Bazley's bounds for two electrons in a three-dimensional trap, with truncated Coulomb repulsion

Two electrons in ℝ³ have H = ½(p₁² + p₂² + r₁² + r₂²) + V in oscillator units, with V = 5/(0.5 + r) at distance r. E is the lowest level with relative angular momentum 0 (a singlet) and an unexcited centre of mass.

Bounds are rounded outwards (lower ones down, upper ones up). Gaps and other percentages come from the printed numbers.

Write the state as f(r) times the free exp(−r²/4). On f, H = 3 + K + V, and means ⟨…⟩ have the weight r² exp(−r²/2). Here Krᵏ = k rᵏ − k(k + 1) rᵏ⁻², so Kr² = −6 + 2r² and Kr⁴ = −20r² + 4r⁴. ⟨Krᵏ⟩ = 0 and ⟨r⟩ = μ = 2√(2/π) ≈ 1.595769 give ⟨r²⟩ = 3, ⟨r³⟩ = 4μ, ⟨r⁴⟩ = 15, ⟨r⁵⟩ = 24μ, ⟨r⁶⟩ = 105, ⟨r⁷⟩ = 192μ, ⟨r⁸⟩ = 945 and ⟨r⁹⟩ = 1920μ.

K has eigenfunctions f₀ = 1, f₁ = 1 − (1/3)r² and f₂ = 1 − (2/3)r² + (1/15)r⁴, at 0, 2 and 4, and ⟨f₁²⟩ = ⟨1 − (2/3)r² + (1/9)r⁴⟩ = 1 − 2 + 5/3 = 2/3 and ⟨f₂²⟩ = ⟨1 − (4/3)r² + (26/45)r⁴ − (4/45)r⁶ + (1/225)r⁸⟩ = 1 − 4 + 26/3 − 28/3 + 21/5 = 8/15. If P projects on the first n, Schwarz's inequality gives Bazley's V ≥ P(PV⁻¹P)⁻¹P. K plus this smaller operator is an n × n matrix with all other levels untouched, so its levels are lower bounds. V⁻¹ = (0.5 + r)/5 needs
⟨f₀|0.5 + r|f₀⟩ = ⟨1/2 + r⟩ = 1/2 + μ
⟨f₀|0.5 + r|f₁⟩ = ⟨1/2 + r − (1/6)r² − (1/3)r³⟩ = 1/2 + μ − 1/2 − (4/3)μ = −(1/3)μ
⟨f₁|0.5 + r|f₁⟩ = ⟨1/2 + r − (1/3)r² − (2/3)r³ + (1/18)r⁴ + (1/9)r⁵⟩ = 1/3 + μ
⟨f₀|0.5 + r|f₂⟩ = ⟨1/2 + r − (1/3)r² − (2/3)r³ + (1/30)r⁴ + (1/15)r⁵⟩ = −(1/15)μ
⟨f₁|0.5 + r|f₂⟩ = ⟨1/2 + r − (1/2)r² − r³ + (13/90)r⁴ + (13/45)r⁵ − (1/90)r⁶ − (1/45)r⁷⟩ = −(1/3)μ
⟨f₂|0.5 + r|f₂⟩ = ⟨1/2 + r − (2/3)r² − (4/3)r³ + (13/45)r⁴ + (26/45)r⁵ − (2/45)r⁶ − (4/45)r⁷ + (1/450)r⁸ + (1/225)r⁹⟩ = 4/15 + μ.
Normalized, V⁻¹ ≈ [[0.4192, −0.1303, −0.02913], [−0.1303, 0.5787, −0.1784], [−0.02913, −0.1784, 0.6984]], which is inverted before rounding.
n = 1 gives the level 5/(1/2 + μ) ≈ 2.386, but f₁ stays at 2, so only E − 3 ≥ 2.
For n = 2, inverting and adding K gives [[2.5653, 0.5775], [0.5775, 3.8579]], with lowest eigenvalue 3.2116 − √(0.6463² + 0.5775²) ≈ 2.345 < 4, so E − 3 ≥ 2.344.
For n = 3, inverting and adding K gives [[2.6154, 0.6757, 0.2817], [0.6757, 4.0502, 0.5519], [0.2817, 0.5519, 5.5846]], with lowest eigenvalue 2.346 < 6, so E − 3 ≥ 2.346.

Rayleigh–Ritz in the same functions gives upper bounds. Here are the bounds on E − 3, with gaps relative to V's shift of this level, about 2.35.
n | lower | upper | gap
1 | 2.000 | 2.670 | 29%
2 | 2.3448 | 2.3536 | 0.37%
4 | 2.3471 | 2.3502 | 0.13%
8 | 2.34853 | 2.34944 | 0.039%
16 | 2.34906 | 2.34931 | 0.011%
32 | 2.349228 | 2.349288 | 0.0026%
The last step divides the gap by 0.011/0.0026 ≈ 4.2, and 93% of the rest is the lower bound's, measured from the middle of the final enclosure. Inner projections and Rayleigh–Ritz on 16 powers of r, odd ones included (0.11 s), give 2.3492839259 ≤ E − 3 ≤ 2.3492839338. Altogether 5.3492839259 ≤ E ≤ 5.3492839338.